Proving the ground-state spin of a tetrahedron as a hopping varies

The four sites have one orbital each, and the six bonds are 1–2–3–4, 1–3, 1–4 and 2–4. The Hamiltonian is H = −t Σ hᵢⱼ + U Σ nᵢ↑nᵢ↓ + V Σ (nᵢ − 1)(nⱼ − 1), where hᵢⱼ = Σσ (c†ᵢσ cⱼσ + h.c.) hops along a bond. Here t = −1, U = 8 and V = 3 on the bonds, so energies are in units of |t|.

Let H(λ) be this Hamiltonian with the hopping on 1–2 multiplied by λ. E(S) is the finite model's lowest energy with three electrons and total spin S. Which spin is lowest at each point of 0.2 ≤ λ ≤ 2.4?

Lower bounds are rounded down (after a tiny safety margin that can shift even round values), intervals where the spin is proved are rounded inwards, and those that contain a crossing outwards. Percentages come from the printed intervals.

Values on a grid prove nothing in between, but each E is a minimum of functions linear in λ, and so is concave. It therefore lies above the chord through any two lower bounds, between their points, and below the straight line ⟨H(λ)⟩ of any one trial state, whose slope is that state's hopping energy on the scaled bonds per unit λ. The lower bounds below come from verified Cholesky factorizations (the numbers of multiplets are 20 for S = 1/2 and four for S = 3/2; 0.07 s in all), and the lines from the lowest state at each point, rounded upwards.

λ | E(1/2) ≥ | line above E(1/2) | E(3/2) ≥ | line above E(3/2)
0.2 | −2.7735 | −2.9472 + 0.8688λ | −2.6397 | −2.5592 − 0.4019λ
0.32 | −2.6741 | −2.9252 + 0.7849λ | −2.6887 | −2.5555 − 0.4162λ
1 | −2.4052 | −2.0175 − 0.3875λ | −3.0001 | −2.4999 − 0.4999λ
2.1 | −3.5060 | −0.2438 − 1.5533λ | −3.6243 | −2.2958 − 0.6325λ
2.225 | −3.7039 | −0.1195 − 1.6109λ | −3.7042 | −2.2659 − 0.6464λ
2.4 | −3.9916 | 0.0278 − 1.6747λ | −3.8190 | −2.2225 − 0.6651λ

The lines above E(3/2) from λ = 1 and 2.1 meet at λ ≈ 1.53922, at a height of −3.2694. The rival chord, under E(1/2), is at −2.9448 there and clears both ends too, so S = 3/2 on that whole interval. Between λ = 2.4 and 2.225, the chord under E(3/2) minus the line 0.0278 − 1.6747λ above E(1/2) goes from 0.17248 to −0.0057925, which gives S = 1/2 from 2.4 down to 2.231. Between λ = 0.32 and 0.2, the chord under E(1/2) minus the line −2.5555 − 0.4162λ above E(3/2) goes from 0.014584 to −0.13476, which gives S = 3/2 from 0.32 down to 0.3083. The points were chosen one at a time, each near the middle of a long stretch that was still open. Using every interval's chords and the lines from its two ends, they decide this much:

point added | proved | share of the range left open
0.2 and 2.4 | S = 1/2 on (0.2, 0.29) and (2.25, 2.4) | 89%
1 | S = 1/2 on (0.2, 0.3) and (2.25, 2.4); S = 3/2 on (0.36, 2.03) | 13%
2.1 | S = 1/2 on (0.2, 0.301) and (2.232, 2.4); S = 3/2 on (0.356, 2.219) | 3.1%
0.32 | S = 1/2 on (0.2, 0.3077) and (2.2312, 2.4); S = 3/2 on (0.3083, 2.2197) | 0.55%
2.225 | S = 1/2 on (0.2, 0.3077) and (2.2255, 2.4); S = 3/2 on (0.3083, 2.2252) | 0.041%

The doublet and the quartet cross somewhere in 0.3077 ≤ λ ≤ 0.3083. At λ = 0.32 their lines' slopes are 0.7849 and −0.4162, so raising λ favours the quartet. The quartet and the doublet cross somewhere in 2.2252 ≤ λ ≤ 2.2255. At λ = 2.225 their lines' slopes are −0.6464 and −1.6109, so raising λ favours the doublet.